A particle in a polyiamond of 16 triangles

·· ▲A ·· ▲B ·· ·· ··
▲C ▼D ▲E ▼F ▲G ·· ··
▼H ▲I ▼J ▲K ▼L ▲M ▼N
·· ▼O ·· ▼P ·· ·· ··

These equilateral triangles of side 1 are joined along their common edges. Bound the lowest eigenvalue λ₁ of the continuum −∇² with hard walls. How much must be known about the higher levels?

Bounds are rounded outwards (lower ones down, upper ones up), and the tabulated levels μ are rounded down and Ritz values up. Gaps come from the printed bounds.

The area is 4√3, so Faber–Krahn gives λ₁ ≥ 2.622. Along the three lattice directions, chord lengths ℓ are at most (4, 3, 3) in J; (3, 3, 3) in E and F; (4, 3, 2) in I, K and L. Each chord costs at least π²/ℓ², |∇ψ|² is 2/3 of the three squared derivatives' sum, and no triangle, listed or not, has a smaller Σ1/ℓ² than the first, so λ₁ ≥ (2π²/3)(1/16 + 1/9 + 1/9) ≥ 1.873.

Crouzeix–Raviart functions are linear on each triangle and match only at edge midpoints. Their lowest level μ obeys μu = 16u − 4s, where s sums u over the other edges of an edge's two triangles. By Collatz–Wielandt, the largest s/u for any positive u on the 17 inner edges bounds μ from below:

edge | u | s | s/u ≤
AD | 36 | 42 + 77 = 119 | 3.306
BF | 40 | 80 + 50 = 130 | 3.250
CD | 42 | 36 + 26 + 77 = 139 | 3.310
CH | 26 | 42 + 43 = 85 | 3.270
DE | 77 | 36 + 42 + 80 + 98 = 256 | 3.325
EF | 80 | 40 + 77 + 98 + 50 = 265 | 3.313
EJ | 98 | 77 + 80 + 80 + 87 = 324 | 3.307
FG | 50 | 40 + 80 + 46 = 166 | 3.320
GL | 46 | 50 + 65 + 37 = 152 | 3.305
HI | 43 | 26 + 80 + 37 = 143 | 3.326
IJ | 80 | 98 + 43 + 37 + 87 = 265 | 3.313
IO | 37 | 43 + 80 = 123 | 3.325
JK | 87 | 98 + 80 + 65 + 46 = 289 | 3.322
KL | 65 | 46 + 87 + 46 + 37 = 216 | 3.324
KP | 46 | 87 + 65 = 152 | 3.305
LM | 37 | 46 + 65 + 12 = 123 | 3.325
MN | 12 | 37 | 3.084

So μ ≥ 16 − 4×143/43 = 116/43, from HI. Liu's bound 1/λ₁ ≤ 1/μ + (0.1893h)² allows for what such functions miss on triangles of side h. With h = 1 it gives λ₁ ≥ 2.459. From above, take a continuous piecewise linear ψ with these values on the lattice with h = 1/2, where dots lie on the wall:

         ·       ·
       ·   ·   ·   ·
     ·   5   ·   5   ·
   ·   9  14  14  10   ·
 ·   7  15  19  17   9   ·   ·   ·
   ·   9  14  14  11   5   1   ·
     ·   5   ·   5   ·   ·   ·
       ·   ·   ·   ·
         ·       ·

With Σψ² = 2298 and Σψψ′ = 5286 over neighbouring pairs, λ₁ ≤ 32(6894 − 5286)/(6894 + 5286) ≤ 4.225. On finer meshes, the same two methods give:

h | edges | μ | lower | upper | gap/upper | time
1/2 | 82 | 3.2775 | 3.184 | 4.215 | 24% | 10 ms
1/4 | 356 | 3.49217 | 3.465 | 3.831 | 9.6% | 20 ms
1/8 | 1480 | 3.5786 | 3.571 | 3.710 | 3.7% | 40 ms
1/16 | 6032 | 3.61384 | 3.612 | 3.667 | 1.5% | 0.3 s (also bounding λ₂ to λ₅)

The finest mesh also proves λ₂ ≥ ρ = 7.44. For a normalized trial state u of energy Λ < ρ and a field σ with div σ = −Λu, let η² = ∫|σ − ∇u|². Lehmann–Goerisch gives 1/λ₁ ≤ 1/Λ + ρη²/(Λ²(ρ − Λ)).

degree | triangles | η² | lower | upper Λ | gap/upper | time
2 | 64 | 0.10 | 3.51 | 3.709 | 5.4% | 10 ms
4 | 64 | 0.026 | 3.605 | 3.656 | 1.4% | 20 ms
2 | 144, graded | 0.015 | 3.623 | 3.653 | 0.82% | 20 ms
4 | 224, graded | 0.000121 | 3.63897 | 3.6392161 | 0.0068% | 40 ms

Keep degree 4 without grading, whose lowest Ritz values are 3.656, 7.475, 10.33 and 13.09. With n states, ρ must bound level n + 1 and exceed the n-th of these.

n | source of ρ | ρ | λ₁ ≥ | gap/3.656
1 | two equal discs (Krahn–Szegő) | 5.24 | 3.571 | 2.3%
1 | h = 1/2 | 6.61 | 3.598 | 1.6%
1 | h = 1/4 | 7.22 | 3.603 | 1.4%
1 | h = 1/16 | 7.44 | 3.605 | 1.4%
2 | h = 1/16 | 10.1 | 3.615 | 1.1%
4 | h = 1/16 | 14.6 | 3.621 | 0.96%